Critical couplings of the finite-range well (1 − √r)/r in two dimensions, from Birman–Schwinger traces

In the continuum in two dimensions, H = −∇² − g v(r) (ħ = 1, mass ½), with v(r) = (1 − √r)/r for r < 1 and v = 0 beyond. Bound states with |m| = 1 appear at couplings g₁ < g₂ < …. Bound the first two from the sums Tₙ = Σⱼ gⱼ⁻ⁿ, then repeat for |m| = 2 and for |m| = 3.

Bounds are rounded outwards (lower ones down, upper ones up). Percentages come from the printed numbers.

At zero energy the radial function is r f, with f″ + 3f′/r = −g v f and f(0) = 1. It joins 1/r at r = 1 when the Jost function D(g) = f(1) + f′(1)/2 vanishes. In f = Σ(−g)ⁿfₙ, with f₀ = 1, the step from v fₙ to fₙ₊₁ turns r^p into r^(p+2)/((p + 2)(p + 4)). With D = Σ(−g)ⁿdₙ, so that dₙ₊₁ = ∫₀¹ r v fₙ dr/2:

v f₀ = 1/r − 1/√r
f₁ = r/3 − 4r^(3/2)/21
d₁ = 1/2 − 1/3 = 1/6 ≈ 0.1666667
v f₁ = 1/3 − 11√r/21 + 4r/21
f₂ = r²/24 − 44r^(5/2)/945 + 4r³/315
d₂ = 1/12 − 11/105 + 2/63 = 13/1260 ≈ 0.01031746
v f₂ = r/24 − 667r^(3/2)/7560 + 8r²/135 − 4r^(5/2)/315
f₃ = r³/360 − 667r^(7/2)/145530 + r⁴/405 − 16r^(9/2)/36855
d₃ = 1/144 − 667/52920 + 1/135 − 4/2835 = 107/317520 ≈ 0.0003369866
v f₃ = r²/360 − 857r^(5/2)/116424 + 3079r³/436590 − 107r^(7/2)/36855 + 16r⁴/36855
f₄ = r⁴/8640 − 857r^(9/2)/3405402 + 3079r⁵/15280650 − 428r^(11/2)/6081075 + r⁶/110565
d₄ = 1/2880 − 857/1047816 + 3079/4365900 − 107/405405 + 4/110565 = 6187/908107200 ≈ 6.813072×10⁻⁶
d₅ ≈ 9.367933×10⁻⁸, d₆ ≈ 9.327163×10⁻¹⁰

Decimals are shown rounded, and later steps use unrounded values. D is the determinant Π(1 − g/gⱼ) of a positive kernel, so T₁ = d₁, T₂ = d₁T₁ − 2d₂, and so on by Newton's identities:

T₂ = 1/36 − 13/630 = 1/140 ≈ 0.007142857
T₃ = 1/840 − 13/7560 + 107/105840 = 17/35280 ≈ 0.0004818594
T₄ = 17/211680 − 13/176400 + 107/1905120 − 6187/227026800 = 6049/170270100 ≈ 0.00003552591
T₅ ≈ 2.689351×10⁻⁶, T₆ ≈ 2.054204×10⁻⁷

Positivity means Tₙ^(−1/n) < g₁ < Tₙ₋₁/Tₙ. By Bonferroni's inequalities, the first zero of D cut off at order n is a lower bound for odd n and an upper one for even n. A validated node count gives 13.02507 < g₁ < 13.02508, and brackets give each printed bound's relative error, from the middle of that interval.

n | Tₙ^(−1/n) | Tₙ₋₁/Tₙ | zero at order n
1 | 6.0 (54%) | none | 6.0 (54%)
2 | 11.8 (9.4%) | 23.4 (80%) | none
3 | 12.75 (2.1%) | 14.9 (14%) | 10.4 (20%)
4 | 12.952 (0.56%) | 13.57 (4.2%) | none
5 | 13.003 (0.17%) | 13.21 (1.4%) | 12.84 (1.4%)
6 | 13.0184 (0.051%) | 13.092 (0.51%) | 13.046 (0.16%)

Four traces also define a 2×2 Ritz problem, (T₁ − gT₂)(T₃ − gT₄) = (T₂ − gT₃)², or g² − 114.9449g + 78198120/57583 = 0. Its roots G₁ ≈ 13.3694 and G₂ ≈ 101.58 give g₁ ≤ 13.37, 1.6 times closer than T₃/T₄, and g₂ ≤ 101.6. Taking G₂⁻⁴ ≈ 9.39×10⁻⁹ out of T₄ raises that trace's bound from 12.95280 to g₁ ≥ 12.95365, which removes 1.2% of its error. Taking G₁⁻² ≈ 0.0055947 out of T₂ gives g₂ ≥ 25.4, which is 26% below the node count's g₂ ≈ 34.309.

For |m| = 2, the divisor is (p + 2)(p + 6) and D = f(1) + f′(1)/4:
v f₀ = 1/r − 1/√r
f₁ = r/5 − 4r^(3/2)/33
d₁ = 1/4 − 1/6 = 1/12 ≈ 0.08333333
v f₁ = 1/5 − 53√r/165 + 4r/33
f₂ = r²/60 − 212r^(5/2)/10725 + 4r³/693
d₂ = 1/40 − 53/1650 + 1/99 = 59/19800 ≈ 0.002979798
v f₂ = r/60 − 521r^(3/2)/14300 + 5752r²/225225 − 4r^(5/2)/693
f₃ = r³/1260 − 521r^(7/2)/375375 + 719r⁴/900900 − 16r^(9/2)/106029
d₃ = 1/720 − 521/200200 + 719/450450 − 2/6237 = 2011/32432400 ≈ 0.00006200590
d₄ ≈ 8.567427×10⁻⁷
T₂ = 1/144 − 59/9900 = 13/13200 ≈ 0.0009848485
T₃ = 13/158400 − 59/237600 + 2011/10810800 = 19/960960 ≈ 0.00001977189
T₄ = 19/11531520 − 767/261360000 + 2011/389188800 − 1558807/454864410000 ≈ 4.531956×10⁻⁷
Then g² − 330.2091g + 12233.15 = 0, so 38.54 ≤ g₁ ≤ 42.6 and, from T₃, 52.8 ≤ g₂ ≤ 288.

For |m| = 3, the divisor is (p + 2)(p + 8) and D = f(1) + f′(1)/6:
v f₀ = 1/r − 1/√r
f₁ = r/7 − 4r^(3/2)/45
d₁ = 1/6 − 1/9 = 1/18 ≈ 0.05555556
v f₁ = 1/7 − 73√r/315 + 4r/45
f₂ = r²/112 − 292r^(5/2)/26775 + 4r³/1215
d₂ = 1/84 − 73/4725 + 2/405 = 79/56700 ≈ 0.001393298
v f₂ = r/112 − 8497r^(3/2)/428400 + 10264r²/722925 − 4r^(5/2)/1215
f₃ = r³/3024 − 8497r^(7/2)/14244300 + 1283r⁴/3614625 − 16r^(9/2)/229635
d₃ = 1/2016 − 8497/8996400 + 1283/2168775 − 4/32805 = 92641/4372250400 ≈ 0.00002118840
d₄ ≈ 2.212792×10⁻⁷
T₂ = 1/324 − 79/28350 = 17/56700 ≈ 0.0002998236
T₃ = 17/1020600 − 79/1020600 + 92641/1457416800 = 821/291483360 ≈ 2.816627×10⁻⁶
T₄ ≈ 1.5647930×10⁻⁷ − 4.1774369×10⁻⁷ + 1.17713346×10⁻⁶ − 8.8511663×10⁻⁷ ≈ 3.075244×10⁻⁸
Then g² − 671.3539g + 51739.97 = 0, so 75.5 ≤ g₁ ≤ 88.9 and, from T₄, 90 ≤ g₂ ≤ 583.

In these two cases node counts give g₁ ≈ 39.500 and 79.325, and g₂ ≈ 72.878 and 124.66, so g₂/g₁ goes from 2.63 to 1.85 and 1.57. Bargmann's 1/T₁ now falls short of g₁ by 70% and 77%, and T₂^(−1/2) by 19% and 27%. These intervals don't order the second |m| = 1 level and the first |m| = 3 level, which the node count puts at g ≈ 34.309 and 79.325.